An electron in a layer with an electric field and a Robin wall: Temple and Lehmann bounds

In effective atomic units, H = −½ d²/dz² + 5z acts in the 1D continuum region 0 < z < 1, with ψ = 0 at z = 0 and ∂ψ/∂z = −0.25ψ at z = 1. The electric force is 5, towards the left wall. Enclose E, the second level.

Bounds, including intermediate ones, are rounded outwards (lower ones down, upper ones up). Gaps and percentages come from the printed numbers.

If E < ρ ≤ E₃, the third level, then (H − E)(H − ρ) ≥ 0. That gives Temple's E ≥ ⟨H⟩ − variance/(ρ − ⟨H⟩) whenever ⟨H⟩ < ρ. Since 5z ≥ 0, and the third level without it is at least 31.09, E₃ ≥ 31.09. Rounding down, take ρ = 31.

Put z = x and write ψ = f(x). On 0 < x < 1,
  Hf = [−f″ + 10x f]/2.
The measure is dx, and f needs f(0) = 0 and f′(1) = −(1/4)f(1). The first three basis functions are
  f₁ = 9x − 5x²,  Hf₁ = 5 + 45x² − 25x³
  f₂ = 13x² − 9x³,  Hf₂ = −13 + 27x + 65x³ − 45x⁴
  f₃ = 17x³ − 13x⁴,  Hf₃ = −51x + 78x² + 85x⁴ − 65x⁵
i, j | ⟨fᵢ, fⱼ⟩ | ⟨fᵢ, Hfⱼ⟩ | ⟨Hfᵢ, Hfⱼ⟩
1, 1 | 19/2 | 185/4 | 3245/14
1, 2 | 151/20 | 1061/28 | 11225/56
2, 2 | 223/35 | 10187/280 | 7471/28
1, 3 | 653/105 | 1797/56 | 11801/63
2, 3 | 131/24 | 1171/35 | 133243/504
3, 3 | 1213/252 | 82687/2520 | 2117789/6930

The 2×2 secular equation 15358ε² − 296730ε + 1074975 = 0 has roots 4.8304 and 14.491 (rounded up), so E ≤ 14.491. Lehmann's vector, which maximizes the Temple bound, is near
  f = 7f₁ − 9f₂ = 63x − 152x² + 81x³,
  Hf = 152 − 243x + 315x² − 760x³ + 405x⁴,
with ⟨H⟩ = 122837/8480 ≈ 14.485 and variance 44.871. Subtracting 44.871/16.515 ≈ 2.717 gives E ≥ 11.76.
The 3×3 secular equation ε³ − 56.2147ε² + 776.265ε − 2546.87 ≈ 0 has roots 4.8177, 14.220 and 37.178 (rounded up), so E ≤ 14.220. Lehmann's vector is near
  f = 3f₁ + f₂ − 6f₃ = 27x − 2x² − 111x³ + 78x⁴,
  Hf = 2 + 333x − 333x² − 10x³ − 555x⁴ + 390x⁵,
with ⟨H⟩ = 85269/5900 ≈ 14.452 and variance 11.39. Subtracting 11.39/16.55 ≈ 0.688 gives E ≥ 13.764.

More polynomials close the gap, which is given relative to Δ = E₃ − E ≈ 19.6:
functions | Ritz upper | Temple with Ritz's vector | Lehmann lower | gap/Δ | seconds
2 | 14.5 | 11.7 | 11.7 | 0.14 | 0.004
3 | 14.22 | 13.33 | 13.77 | 0.023 | 0.004
4 | 14.0490 | 14.0242 | 14.0396 | 4.8e-4 | 0.005
5 | 14.0487 | 14.0351 | 14.0431 | 2.9e-4 | 0.006
7 | 14.048004 | 14.047972 | 14.047990 | 7.1e-7 | 0.01
9 | 14.0480029147 | 14.0480029025 | 14.0480029104 | 2.2e-10 | 0.02

The lower bound that each floor gives, with three functions (the last is min Hψ/ψ for a polynomial with two nodes):
floor | ρ | Lehmann
potential's minimum | 31.09 | 13.774
local energy | 33.6 | 13.861
At ρ = 31, raising the lower bound from 13.77 to 14.0480029104 closes 62% of the 3-function gap.

Local-energy bounds on the same level with ∂ψ/∂z = −σψ at z = 1:
σ | lower | upper
0 | 13.775 | 13.776
1 | 14.820 | 14.821
10 | 19.309 | 19.310
∞ (ψ = 0) | 22.255 | 22.256